Two qubits with XY exchange, and two modes with transverse and anisotropic coupling

With Pauli matrices X, Y, Z and untruncated oscillators a and b, in units of a's quantum,
H = 0.5(Z₁ + Z₂) − 0.25(X₁X₂ + Y₁Y₂) + a†a + 1.5b†b + 0.3X₁(a + a†) + [(0.6(X₁ + X₂) − 0.3i(Y₁ + Y₂))b† + h.c.].
Bound the ground energy E from below, by sums of squares and by constraints on the ground state's moments.

Bounds are rounded outwards (lower ones down, upper ones up). Gaps and percentages come from the printed numbers, unless stated otherwise.

H is real and commutes with Z₁Z₂(−1)^(a†a + b†b). A Ritz state with up to 10 quanta gives E ≤ −1.58716023, which is S ≈ 0.587 below the uncoupled level at −1.000. Dropping the squares A†A with A = 0.3X₁ + a and 1.5A†A with A = 0.4(X₁ + X₂) − 0.2i(Y₁ + Y₂) + b leaves −0.69 + 0.26(Z₁ + Z₂) − 0.73X₁X₂ − 0.37Y₁Y₂, so E ≥ −1.7900, a gap of 0.35 S.

Any other squares A†A may be dropped too, if what remains acts on the qubits alone. Letting A combine a, a†, b, b† and qubit operators of the same symmetry gives −1.6546, closing 67% of that gap. Further terms in A, the best pair first, with the runners-up in brackets:
Z₁Z₂b and Z₁Z₂b†: −1.6012, 93% closed (in their place, the pair with Y₁Y₂b would reach about −1.6145 and that with Z₁b −1.6186).
Z₂a and Z₂a†: −1.5995, 94% closed (in their place, the pair with Z₁a would reach about −1.5997 and that with Y₁Y₂a −1.5997).
Y₁Y₂a and Y₁Y₂a†: −1.5988, 94% closed (in their place, the pair with Z₁Z₂a would reach about −1.5988 and that with iX₁Y₂a −1.5989).

Pruned and rounded, such a certificate is H = R + Σ Qᵢⱼvᵢ†vⱼ, with Q positive semidefinite and given by its lower triangle:
v = (X₁, iY₁, Z₁X₂, iZ₁Y₂, a, a†, b, b†, Z₁Z₂b, Z₁Z₂b†),
Q = [0.594; −0.23, 0.196; 0.044, −0.108, 0.199; −0.142, 0.045, −0.23, 0.514; 0.268, −0.013, −0.007, −0.018, 0.993; 0.032, −0.013, 0.007, −0.018, 0, 0.007; 0.571, −0.277, 0.021, −0.034, −0.008, 0.018, 0.731; 0.029, 0.023, −0.021, −0.034, −0.018, 0.008, −0.001, 0.027; −0.036, 0.022, −0.279, 0.564, 0.009, 0.002, 0.026, −0.002, 0.714; −0.036, −0.022, 0.021, 0.036, −0.002, −0.009, 0.002, −0.026, 0.001, 0.028].
Expanding reproduces H's terms with oscillators, for example:
X₁a: 0.268 + 0.032 = 0.3
X₁b: 0.571 + 0.029 = 0.6
iY₁b: 0.277 + 0.023 = 0.3
X₂b: 0.564 + 0.036 = 0.6
iY₂b: 0.279 + 0.021 = 0.3
a†a: 0.993 + 0.007 = 1
b†b: 0.731 + 0.027 + 0.714 + 0.028 = 1.5
iY₁a: 0.013 − 0.013 = 0
Z₁X₂a: −0.007 + 0.007 = 0
iZ₁Y₂a: 0.018 − 0.018 = 0
What remains is R = −1.565 + 0.04(Z₁ + Z₂) − 0.034(X₁X₂ − Y₁Y₂) + 0.052Z₁Z₂, whose lowest eigenvalue gives E ≥ −1.618. This short version closes 85% of the first gap.

Allowing every A that is linear in the oscillators is the same as minimizing ⟨H⟩ over moments of degree 2 with all ⟨A†A⟩ ≥ 0, and gives −1.5981. An eigenstate also has ⟨[H, O]⟩ = 0, which that optimum violates. Of the most violated cases, these four gain most, with shares from unrounded bounds:
[H, X₂b] = −0.6 − 0.3Z₂ − 0.6X₁X₂ + 0.3iY₁X₂ − 1.5X₂b + iY₂b + 0.5iY₁Z₂b + 0.6(Z₂b² − Z₂b†b) has the mean 0.050. Imposed alone, it closes 12% of what is left.
[H, X₁b] = −0.6 − 0.3Z₁ − 0.6X₁X₂ + 0.3iX₁Y₂ − 1.5X₁b + iY₁b + 0.5iZ₁Y₂b + 0.6(Z₁b² − Z₁b†b) has the mean 0.031. Imposed alone, it closes 4.3% of what is left.
[H, Z₁X₂b] = −0.6Z₁ + 0.3(X₁X₂ − Z₁Z₂) − 0.6iY₁X₂ + 0.5iY₁b − 1.5Z₁X₂b + iZ₁Y₂b − 0.6i(Y₁X₂ab + Y₁X₂a†b) − 0.6(X₁X₂b² − X₁X₂b†b − Z₁Z₂b² + Z₁Z₂b†b) − 1.2i(Y₁X₂b² + Y₁X₂b†b) has the mean −0.047. Imposed alone, it closes 4.0% of what is left.
[H, iZ₁Y₂b] = −0.3Z₁ + 0.3iX₁Y₂ + 0.6(Y₁Y₂ − Z₁Z₂) + 0.5X₁b + Z₁X₂b − 1.5iZ₁Y₂b + 0.6(Y₁Y₂ab + Y₁Y₂a†b) − 0.6i(X₁Y₂b² − X₁Y₂b†b) + 1.2(Y₁Y₂b² + Y₁Y₂b†b − Z₁Z₂b² − Z₁Z₂b†b) has the mean 0.055. Imposed alone, it closes 1.2% of what is left.
A ground state has ⟨O†[H, O]⟩ ≥ 0 as well, since O cannot lower its energy. The cases that limit the fourth moments are
O = a²: ⟨0.6X₁a†²a + 2a†²a²⟩ ≤ 0.
O = ab: ⟨0.6(X₁a†b†a + X₂a†b†a) − 0.3i(Y₁a†b†a + Y₂a†b†a) + 0.3X₁a†b†b + 2.5a†b†ab⟩ ≤ 0.
O = b²: ⟨1.2(X₁b†²b + X₂b†²b) − 0.6i(Y₁b†²b + Y₂b†²b) + 3b†²b²⟩ ≤ 0.

In the table O runs over the products whose commutator fits the degree, and ⟨Oᵢ†[H, Oⱼ]⟩ is a positive matrix.
constraints | moments | lower bound | gap/S | time
degree 2: squares | 65 | −1.5981 | 0.019 | 20 ms
and [H, O] | 65 | −1.5945 | 0.013 | 20 ms
and O†[H, O] | 65 | −1.5940 | 0.012 | 30 ms
degree 4: squares alone | 291 | −1.5981 | 0.019 | 0.3 s
and O†[H, O] for O = a², ab, b² | 291 | −1.58751 | 6.0e-4 | 0.2 s
and [H, O] | 291 | −1.58733 | 2.9e-4 | 0.2 s
and O†[H, O] | 291 | −1.58716024* | 1.7e-8 | 1 s
*Proved, but the solver was too inaccurate to tell whether these constraints give more.
Squares of degree 4 alone gain nothing, as their quartic terms cannot cancel. The solver's residuals are bounded with the ground state's ‖aᵏψ‖ ≤ 0.3ᵏ and ‖bᵏψ‖ ≤ 1.2ᵏ, which follow from taking those powers for O. Maximizing ⟨H⟩ under the last row's constraints gives E ≤ −1.5871528 with no trial state.

With ⟨H⟩ held below the Ritz bound, the sixth row encloses these moments of the equal mixture of ground states:
moment | first row's optimum (uncertified) | proved
⟨Z₁⟩ | −0.245 | [−0.2663, −0.2657]
⟨Z₂⟩ | −0.282 | [−0.2930, −0.2924]
⟨X₁X₂⟩ | 0.877 | [0.8661, 0.8665]
⟨Y₁Y₂⟩ | 0.417 | [0.392, 0.394]
⟨X₁a⟩ | −0.242 | [−0.2354, −0.2352]
⟨X₁b⟩ | −0.658 | [−0.6352, −0.6348]
⟨iY₁b⟩ | −0.135 | [−0.1227, −0.1221]
⟨X₂b⟩ | −0.653 | [−0.6283, −0.6279]
⟨iY₂b⟩ | −0.123 | [−0.1222, −0.1216]